How densely can bosons fill a Landau level with some angular momenta forbidden?

Two species of bosons, in equal numbers, occupy one Landau level of the infinite plane, with magnetic length 1, and m is a pair's relative angular momentum. We bound the greatest filling ν, in particles per flux quantum, at which (a) no like pair has m = 0, and no unlike pair m = 1 or 3; (b) no like pair has m = 0 or 2, and no unlike pair m = 1, 2 or 3; (c) no like pair has m = 0, 2 or 4, and no unlike pair m = 3.

Ceilings on ν are rounded up, and ratios come from the printed numbers.

A particle has on average aₘ ≥ 0 partners of relative angular momentum m in its own species, and bₘ ≥ 0 in the other. The guiding centres Rⱼ have three nonnegative structure factors s = ⟨|Σⱼσⱼ exp(ik·Rⱼ)|²⟩/N, averaged over angles. In s₊, σ = 1 and the mean density's peak is removed; in s₋, σ = ±1 by species; and in sₓ, σ flips the species. With [f] = ∫s f exp(−x/2) dx, x = k² and Laguerre's Lₘ(x),

aₘ = ν − 2(−1)ᵐ + ([Lₘ]₊ + [Lₘ]₋)/2, bₘ = ν + ([Lₘ]₊ − [Lₘ]₋)/2, [Lₘ]ₓ = (−1)ᵐ(2 + bₘ).

The last relation holds because swapping a pair's labels is, by the statistics, swapping its positions. Likewise aₘ = 0 for odd m. A nonnegative function has a nonnegative moment, and adding amplitudes until only ν is left caps ν. Interval arithmetic proves each inequality for all x ≥ 0.

(a) a₀ = b₁ = b₃ = 0. Laughlin's Π(zᵢ − zⱼ)², with the species apart, reaches ν = 1/2.
W₊ = 0.865L₀ + 0.155L₁ − 0.02L₃ = 1 − 0.095x − 0.06x²/2 + 0.02x³/6 ≥ 0
W₋ = W₊ ≥ 0

x | 0.5 | 1 | 2 | 5 | 7.4 | 10 | 15
W₊ | 0.945 | 0.878 | 0.717 | 0.192 | 0.005 | 0.383 | 4.075

So 0 ≤ [W₊]₊ + [W₋]₋ = 2.92 − 2ν, and ν ≤ 1.4600.

(b) a₀ = a₂ = b₁ = b₂ = b₃ = 0. Laughlin's Π(zᵢ − zⱼ)⁴, with the species apart, reaches ν = 1/4.
W₊ = 0.527L₀ + 0.2395L₁ + 0.185L₂ + 0.0555L₃ − 0.007L₅ = 1 − 0.741x + 0.2815x²/2 + 0.0145x³/6 − 0.035x⁴/24 + 0.007x⁵/120 ≥ 0
W₋ = 0.529L₀ + 0.2245L₁ + 0.092L₂ + 0.0215L₃ − 0.004L₅ = 0.863 − 0.453x + 0.1165x²/2 + 0.0185x³/6 − 0.02x⁴/24 + 0.004x⁵/120 ≥ 0
Y = 0.002L₀ − 0.001L₁ + 0.001L₂ = 0.002 − 0.001x + 0.001x²/2 ≥ 0

x | 0.5 | 1 | 2.5 | 2.8 | 4.2 | 7 | 11 | 13.4
W₊ | 0.665 | 0.401 | 0.014 | 0.002 | 0.172 | 1.018 | 1.140 | 0.341
W₋ | 0.651 | 0.471 | 0.113 | 0.073 | 0.001 | 0.163 | 0.200 | 0.204
Y | 0.002 | 0.002 | 0.003 | 0.003 | 0.007 | 0.020 | 0.052 | 0.078

So 0 ≤ [W₊]₊ + [W₋]₋ + [Y]ₓ + 0.003b₅ = 1.614 − 2ν, and ν ≤ 0.8070.

(c) a₀ = a₂ = a₄ = b₃ = 0. Halperin's state, with powers 6 (like) and 4 (unlike), reaches ν = 1/5.
W₊ = 0.42L₀ + 0.24L₁ + 0.175L₂ + 0.1L₃ + 0.06L₄ + 0.02L₅ − 0.005L₇ = 1.01 − 1.195x + 0.93x²/2 − 0.365x³/6 − 0.015x⁴/24 + 0.085x⁵/120 − 0.035x⁶/720 + 0.005x⁷/5040 ≥ 0
W₋ = W₊ ≥ 0

x | 0.5 | 1 | 1.6 | 2.2 | 4 | 6.3 | 7.9 | 10
W₊ | 0.521 | 0.219 | 0.042 | 0.0004 | 0.159 | 0.123 | 0.047 | 0.620

So 0 ≤ [W₊]₊ + [W₋]₋ = 1.2 − 2.02ν, and ν ≤ 0.5941.

Optimized ceilings on ν follow, first from the pair constraints up to a given m, and last with one group of them left out.

Constraints | (a) | (b) | (c) | Time
m ≤ 3 | 1.4575 | 0.9622 | – | 0.06 s
m ≤ 4 | – | – | 0.6667 | 0.07 s
m ≤ 5 | 1.3921 | 0.7962 | 0.6667 | 0.08 s
m ≤ 7 | 1.3895 | 0.7820 | 0.5804 | 0.1 s
m ≤ 11 | 1.3835 | 0.7797 | 0.5626 | 0.3 s
m ≤ 15 | 1.3787 | 0.7755 | 0.5555 | 0.4 s
m ≤ 19 | 1.3786 | 0.7751 | 0.5550 | 0.6 s
m ≤ 19 without the statistics' zeros | 1.7225 | 1.0481 | 1.5697 | –
m ≤ 19 without aₘ ≥ 0 | 1.4496 | 0.7825 | 0.5771 | –
m ≤ 19 without bₘ ≥ 0 | 1.3786 | 0.7865 | 0.5550 | –
m ≤ 19 without sₓ ≥ 0 | 1.3786 | 0.7751 | 0.5550 | –

So the greatest filling lies (a) between 1/2 and 1.3786, a ratio of 2.76; (b) between 1/4 and 0.7751, a ratio of 3.10; (c) between 1/5 and 0.5550, a ratio of 2.78. With pair constraints alone, the relaxations' optima begin with these uncertified amplitudes, where 0 means under 0.0005:

m | 0 | 1 | 2 | 3 | 4 | 5 | 6 | 7 | 8 | 9
(a) aₘ | 0 | 0 | 5.45 | 0 | 0 | 0 | 2.04 | 0 | 8.06 | 0
(a) bₘ | 1.63 | 0 | 3.85 | 0 | 1.71 | 0.0007 | 1.92 | 1.02 | 4.27 | 0.001
(b) aₘ | 0 | 0 | 0 | 0 | 5.43 | 0 | 0 | 0 | 0.97 | 0
(b) bₘ | 1.40 | 0 | 0 | 0 | 3.45 | 0 | 1.80 | 1.41 | 0 | 0
(c) aₘ | 0 | 0 | 0 | 0 | 0 | 0 | 5.94 | 0 | 0 | 0
(c) bₘ | 0.77 | 0 | 1.23 | 0 | 0.58 | 0.0008 | 2.09 | 0.002 | 0.86 | 0.0009